Closed-walk bounds for the Γ-matrix Kitaev model on the Cairo pentagonal lattice, K = (3, 2)

Spins 3/2, each with five anticommuting Hermitian matrices Γ that square to 1, sit on the infinite Cairo pentagonal lattice (the dual of the tiling 3².4.3.4). Its 2D cell has six sites (A1, A2, B1 to B4), and B2(0,−1) is B2 shifted by (0,−1) cells. Each cell's ten bonds form two symmetry classes:
class 1, K₁ = 3: A1–B1, A1–B2(0,−1), A1–B3, A1–B4, A2–B1(1,0), A2–B2, A2–B3, A2–B4(1,1) (making a connected net)
class 2, K₂ = 2: B1–B2, B3–B4(1,0) (making dimers)
A site uses a different Γ for each of its bonds in H = Σ K ΓᵢΓⱼ. Bound the ground-state energy per site, e, without assuming a flux sector.

Bounds are rounded outwards (lower ones down, upper ones up), and any percentage after “over” down. Gaps come from the printed bounds.

Kitaev's mapping turns H into free Majorana fermions with conserved bond signs uᵢⱼ = −uⱼᵢ = ±1. For the best signs, e = −⟨|ε|⟩/2, averaged over the eigenvalues ε of Mᵢⱼ = iKuᵢⱼ. Row sums show |ε| ≤ 12. The moments μₙ = ⟨εⁿ⟩ count closed walks, and odd loops cancel against their reverses. Let w₁, w₂, w₃ be the mean product of iu around these loops, from −1 (π flux) to 1:
w₁: A1–B3–A2–B2–B1–A2(−1,0)–B3(−1,0)–B4, eight octagons a cell
w₂: A1–B1–A2(−1,0)–B4(0,1)–A1(0,1)–B2–A2–B3, two octagons a cell
w₃: A1–B3–A2–B4(1,1)–B3(0,1)–A1(0,1)–B4(0,1)–A2(−1,0)–B3(−1,0)–B4, two decagons a cell
With ΣK² = 36 at A1 and 22 at B1,
  μ₂ = 80/3
  μ₄ = 3848/3
  μ₆ = 213536/3
  μ₈ = 12724280/3 + 62208w₁ + 34992w₂
  μ₁₀ = 792127760/3 + 11430720w₁ + 6823440w₂ + 174960w₃
  μ₁₂ = 50788737488/3 + 1403879040w₁ + 864792288w₂ + 41150592w₃ + 32017680v
where −1 ≤ v ≤ 1 averages the 30 further loops a cell that 12 steps can trace.

Cauchy–Schwarz gives e ≥ −√μ₂/2 ≥ −2.5820. An even polynomial that touches t = |ε| from above at 3 and 8 uses more:
  83520 + 13465t² − 170t⁴ + t⁶ − 63888t = (t − 3)²(t − 8)²(145 + 22t + t²) ≥ 0.
Averaging gives 63888⟨|ε|⟩ ≤ 295712 for any flux. So e ≥ −9241/3993 > −2.3144.

For a trial sector, take u = 1 along each bond as listed, but −1 on A1–B3, repeated in every cell. Then w₁ = −1, w₂ = −1 and w₃ = 1, and this sector has μ₄ = 3848/3 and μ₆ = 213536/3. Hölder's inequality gives e ≤ −√(μ₂³/μ₄)/2 ≤ −1.9224, and polynomials under |ε| of degree 8, 12, 16 and 60 give −2.1370, −2.1736, −2.2251 and −2.2505. An uncertified band sum is −2.2505.

Any even polynomial above |ε| on [0, 12] bounds e from below once every loop is given its worst flux. A linear program picks one of each degree, and Sturm's theorem checks it. The last two columns describe the uncertified optimum, and like the gap they use the loop relations.
degree | loop types | e ≥ | with loop relations | relative gap to −2.2505 | touches at t | w₁, w₂, w₃
2 | 0 | −2.5820 | −2.5820 | 15% | 5.2 | –
4 | 0 | −2.4805 | −2.4805 | 10% | 4.7, 12.0 | –
6 | 0 | −2.3084 | −2.3084 | 2.6% | 2.8, 7.5 | –
8 | 2 | −2.3008 | −2.3008 | 2.2% | 2.7, 7.5, 12.0 | −1, −1
10 | 3 | −2.2660 | −2.2648 | 0.64% | 2.0, 5.2, 7.8 | −0.91, −0.81, 1
12 | 8 | −2.2660 | −2.2613 | 0.48% | 1.9, 5.0, 7.8, 12.0 | −0.91, −0.81, 1
14 | 24 | −2.2612 | −2.2534 | 0.13% | 1.6, 4.4, 7.3, 7.9 | −1, −1, 1
16 | 72 | −2.2612 | −2.2531 | 0.12% | 1.6, 4.4, 7.2, 7.9, 12.0 | −1, −1, 1
18 | 233 | −2.2612 | −2.2517 | 0.053% | 1.5, 4.1, 5.1, 7.5, 8.0 | −1.00, −0.99, 1.00
Two loops of type 1 merge into one of type 2, whose sign is minus their product. That relation requires −2w₁ + w₂ ≤ 1. Without the relations, the optimum at degree 14 has w₁ = −1 and w₂ = −0.15, which makes the left side 1.85.

The best lower bound is the table's entry for degree 18 with loop relations, from a separate polynomial that isn't printed. So −2.2517 ≤ e ≤ −2.2505. At degree 18 with the loop relations, w₁ ≥ −0.9 would force e ≥ −2.2504, so over 95% of those octagons have π flux; and w₂ ≥ −0.83 would force e ≥ −2.2503, so over 91% of those octagons have π flux; and w₃ ≤ 0.82 would force e ≥ −2.2504, so over 91% of those decagons have zero flux.